Handy–Bessis bounds for a symmetric top in the potential −8 cos²θ, with M = 1 and K = −2

A symmetric top, whose axis is at an angle θ to a field, has H = J² + V with V = −8 cos²θ. Energies are in units of the rotational constant B, and leave out the constant (A − B)K². The angular momentum is M = 1 about the field and K = −2 about the axis, and J is not truncated. Bound the lowest level of this sector, E₀.

Bounds, including derived ones, are rounded outwards (lower ones down, upper ones up). Widths come from the printed numbers.

Let z = cos θ, with a prime for d/dz. The lowest state has no node, so μₜ = ∫zᵗ Gψ dz, with G = (1 − z)^(3/2) (1 + z)^(1/2), are the moments of a positive measure. For a test function Gh, (H − E)Gh = GR with
  R = (z² − 1)h″ + (6z + 2)h′ + (−8z² + 6 − E)h.
At E = E₀, ∫GRψ dz = 0. Taking h = zᵗ gives
  −8μₜ₊₂ + [(t + 2)(t + 3) − E]μₜ + 2tμₜ₋₁ − t(t − 1)μₜ₋₂ = 0
With μ₀ = 1, in terms of E and μ₁,
  μ₂ = 0.75 − 0.125E
  μ₃ = 0.25 + 1.5μ₁ − 0.125Eμ₁
  μ₄ = (104 − 26E + E² + 32μ₁)/64
  μ₅ = (96 − 8E + 312μ₁ − 42Eμ₁ + E²μ₁)/64
  μ₆ = (3920 − 1100E + 68E² − E³ + 2112μ₁ − 96Eμ₁)/512

Their Hankel matrix must be positive, also when weighted by 1 − z². For instance,
  μ₂ − μ₁² = 0.75 − 0.125E − μ₁² ≥ 0
  μ₂μ₄ − μ₃² = (592 − 260E + 32E² − E³ − 192μ₁ − 1152μ₁² + 192Eμ₁² − 8E²μ₁²)/512 ≥ 0
Where that fails, some h has R > 0, which the integral above forbids at E₀. At E = 2.4,
  h = z² + 0.7
  h′ = 2z
  h″ = 2
  R = −8z⁴ + 12z² + 4z + 0.52
R is positive for −1 < z < 1, with minimum 0.18 at z ≈ −0.174. As h > 0 too, the local energy E + R/h exceeds E, and E₀ > 2.4 (Barta).
At E = 3.5,
  h = z⁴ + 2z² − 1.05z + 2.5
  h′ = 4z³ + 4z − 1.05
  h″ = 12z² + 4
  R = −8z⁶ + 22.5z⁴ + 16.4z³ + z² − 0.925z + 0.15
R is positive for −1 < z < 1, with minimum 0.065 at z ≈ −0.586. Also h > 0, so E₀ > 3.5.
At E = 4.4,
  h = −z² + z − 1.6
  h′ = −2z + 1
  h″ = −2
  R = 8z⁴ − 8z³ − 2.8z² + 3.6z + 1.44
R is positive for −1 < z < 1, with minimum 0.27 at z ≈ −0.398. Here h < 0, so the local energy E + R/h is below E, and E₀ < 4.4.
At E = 3.64,
  h = −z⁴ + 1.6z³ − 3z² + 2.7z − 4.8
  h′ = −4z³ + 4.8z² − 6z + 2.7
  h″ = −12z² + 9.6z − 6
  R = 8z⁶ − 12.8z⁵ − 14.36z⁴ + 12.576z³ + 10.92z² + 0.972z + 0.072
R is positive for −1 < z < 1, with minimum 0.049 at z ≈ −0.0489. Here h < 0, so the local energy E + R/h is below E, and E₀ < 3.64.
The table has the best bounds found as more moments are used, each with an exactly checked h. Diagonalization guides the search for E. The interval's width is relative to the first excitation energy in this sector, E₁ − E₀ ≈ 5.94.

moments up to | matrix size | E₀ | width | seconds
z² | 2 | [−2.1, 6.1] | 1.4 | 0.02
z⁴ | 3 | [2.7, 4.2] | 0.25 | 0.03
z⁶ | 4 | [3.528, 3.624] | 0.016 | 0.04
z⁸ | 5 | [3.5748, 3.5780] | 5.4×10⁻⁴ | 0.04
z¹⁰ | 6 | [3.576313, 3.576376] | 1.1×10⁻⁵ | 0.04
z¹² | 7 | [3.57634250, 3.57634337] | 1.5×10⁻⁷ | 0.05

With moments up to z⁶: without the matrix weighted by 1 − z², only E₀ ≤ 3.64 is found.

Perturbation theory about the free top multiplies its lowest state by 1 + h₁ + h₂ + …, with
  h₁ = (−8z + 12z²)/21
  h₂ = (−1088z + 960z² − 1568z³ + 1176z⁴)/9261
Its partial sums, of the terms as rounded, compare with the best bounds on E₀ as follows.

order | energy term | sum | (sum − nearer bound)/(E₁ − E₀)
0 and 1 | 86/21 ≈ 4.09524 | 4.09524 | 0.087
2 | −4096/9261 ≈ −0.44228 | 3.65296 | 0.013
3 | ≈ −0.08899 | 3.56397 | −0.0021
4 | ≈ 0.00204 | 3.56601 | −0.0017
5 | ≈ 0.00905 | 3.57506 | −2.2×10⁻⁴
6 | ≈ 0.00240 | 3.57746 | 1.9×10⁻⁴

Let E* be the lowest level for M = 2. With test functions (1 − z)² h,
  R = (z² − 1)h″ + (6z + 4)h′ + (−8z² + 6 − E)h
  −8μₜ₊₂ + [(t + 2)(t + 3) − E]μₜ + 4tμₜ₋₁ − t(t − 1)μₜ₋₂ = 0
  μ₂ = 0.75 − 0.125E
  μ₃ = 0.5 + 1.5μ₁ − 0.125Eμ₁
  μ₄ = (104 − 26E + E² + 64μ₁)/64
At E = 1.05,
  h = z⁴ + 1.6z² − 1.23z + 1.69
  h′ = 4z³ + 3.2z − 1.23
  h″ = 12z² + 3.2
  R = −8z⁶ + 28.15z⁴ + 25.84z³ + 4.8z² − 0.6685z + 0.2455
R is positive for −1 < z < 1, with minimum 0.020 at z ≈ −0.705. Also h > 0, so E* > 1.05.
At E = 1.12,
  h = −z⁴ + 2z³ − z² + 3.3z − 2.72
  h′ = −4z³ + 6z² − 2z + 3.3
  h″ = −12z² + 12z − 2
  R = 8z⁶ − 16z⁵ − 32.88z⁴ + 15.36z³ + 38.88z² + 15.904z + 1.9264
R is positive for −1 < z < 1, with minimum 0.010 at z ≈ −0.870. Here h changes sign at z ≈ 0.830. Kept only where h < 0, so that hR < 0, the test function is a trial state of energy below E, so E* < 1.12.
Moments up to z¹² put E* in [1.07901260, 1.07901289], and E* − E₀ in [−2.49733077, −2.49732961].